Handy–Bessis bounds for a planar rotor in the potential 4 cos 2φ − 4 sin 3φ

A planar rotor has H = n² + V in units of its rotational constant, with V = 4 cos 2φ − 4 sin 3φ and n = −i d/dφ on functions of period 2π. V has a local minimum of −8.00 at φ ≈ −1.57; local minima of −2.83 at φ ≈ 0.767 and 2.37; a local maximum of 0 at φ ≈ 1.57; local maxima of 6.54 at φ ≈ −2.77 and −0.369. Bound the lowest level, E₀.

Bounds, including derived ones, are rounded outwards (lower ones down, upper ones up). Widths come from the printed numbers.

The lowest state has no node, so cₜ = ∫ψ cos tφ dφ and sₜ = ∫ψ sin tφ dφ are the moments of a positive measure. For a test function h, (H − E)h = R with
  R = −h″ + (4 cos 2φ − 4 sin 3φ − E)h.
At E = E₀, ∫Rψ dφ = 0. Taking h = cos tφ and sin tφ gives
  2cₜ₊₂ + [t² − E]cₜ + 2cₜ₋₂ − 2sₜ₊₃ + 2sₜ₋₃ = 0
  2cₜ₊₃ − 2cₜ₋₃ + 2sₜ₊₂ + [t² − E]sₜ + 2sₜ₋₂ = 0
With c₀ = 1, in terms of E, c₁, s₁, c₂, s₂ and c₃,
  s₃ = −0.25E + c₂
  c₄ = 0.25E + 0.5s₁ + 0.5Es₁
  s₄ = 1.5c₁ − 0.5Ec₁ − s₂ + c₃
  c₅ = −0.5c₁ + 0.5Ec₁ − s₂ + 0.5Es₂ − c₃
  s₅ = 1 + 0.25E − 0.5s₁ + 0.5Es₁ + 2c₂ − 0.5Ec₂

Their Toeplitz matrix must be positive. Where that fails, some h has R > 0, which the integral above forbids at E₀. The table has the best bounds found as more moments are used, each with an exactly checked h. Diagonalization guides the search for E. The interval's width is relative to the first excitation energy, E₁ − E₀ ≈ 2.72.

moments up to | matrix size | E₀ | width | seconds
harmonic 4 | 5 | [−7.6, 6.0] | 5.0 | 0.02
harmonic 6 | 7 | [−4.8, 0.1] | 1.8 | 0.02
harmonic 8 | 9 | [−3.79, −2.8] | 0.36 | 0.03
harmonic 10 | 11 | [−3.49, −3.35] | 0.051 | 0.05
harmonic 12 | 13 | [−3.428, −3.413] | 0.0055 | 0.07
harmonic 14 | 15 | [−3.4212, −3.4199] | 4.8×10⁻⁴ | 0.1
harmonic 16 | 17 | [−3.420608, −3.420531] | 2.8×10⁻⁵ | 0.2
harmonic 20 | 21 | [−3.42056972, −3.42056954] | 6.6×10⁻⁸ | 0.4

Perturbation theory about the free rotor multiplies its lowest state by 1 + h₁ + h₂ + …, with
  h₁ = (−9 cos 2φ + 4 sin 3φ)/9
  h₂ = (−46800 sin φ + 2025 cos 4φ − 1872 sin 5φ − 400 cos 6φ)/16200
Its energy term vanishes at order 3. Its partial sums, of the terms as rounded, compare with the best bounds on E₀ as follows.

order | energy term | sum | (sum − nearer bound)/(E₁ − E₀)
0 and 1 | 0 | 0 | 1.3
2 | −26/9 ≈ −2.889 | −2.889 | 0.20
4 | ≈ −2.746 | −5.635 | −0.81
5 | −245/27 ≈ −9.074 | −14.709 | −4.2
6 | ≈ −8.176 | −22.885 | −7.2

Let E* be the lowest level for V = 2 cos 2φ − 4 sin 3φ. With test functions h,
  R = −h″ + (2 cos 2φ − 4 sin 3φ − E)h
  cₜ₊₂ + [t² − E]cₜ + cₜ₋₂ − 2sₜ₊₃ + 2sₜ₋₃ = 0
  2cₜ₊₃ − 2cₜ₋₃ + sₜ₊₂ + [t² − E]sₜ + sₜ₋₂ = 0
  s₃ = −0.25E + 0.5c₂
  c₄ = 0.125E + 0.5Es₁ + 0.75c₂
  s₄ = c₁ − 0.5Ec₁ − s₂ + 0.5c₃
Moments up to harmonic 20 put E* in [−1.90429244, −1.90429227], and E* − E₀ in [1.51627710, 1.51627745].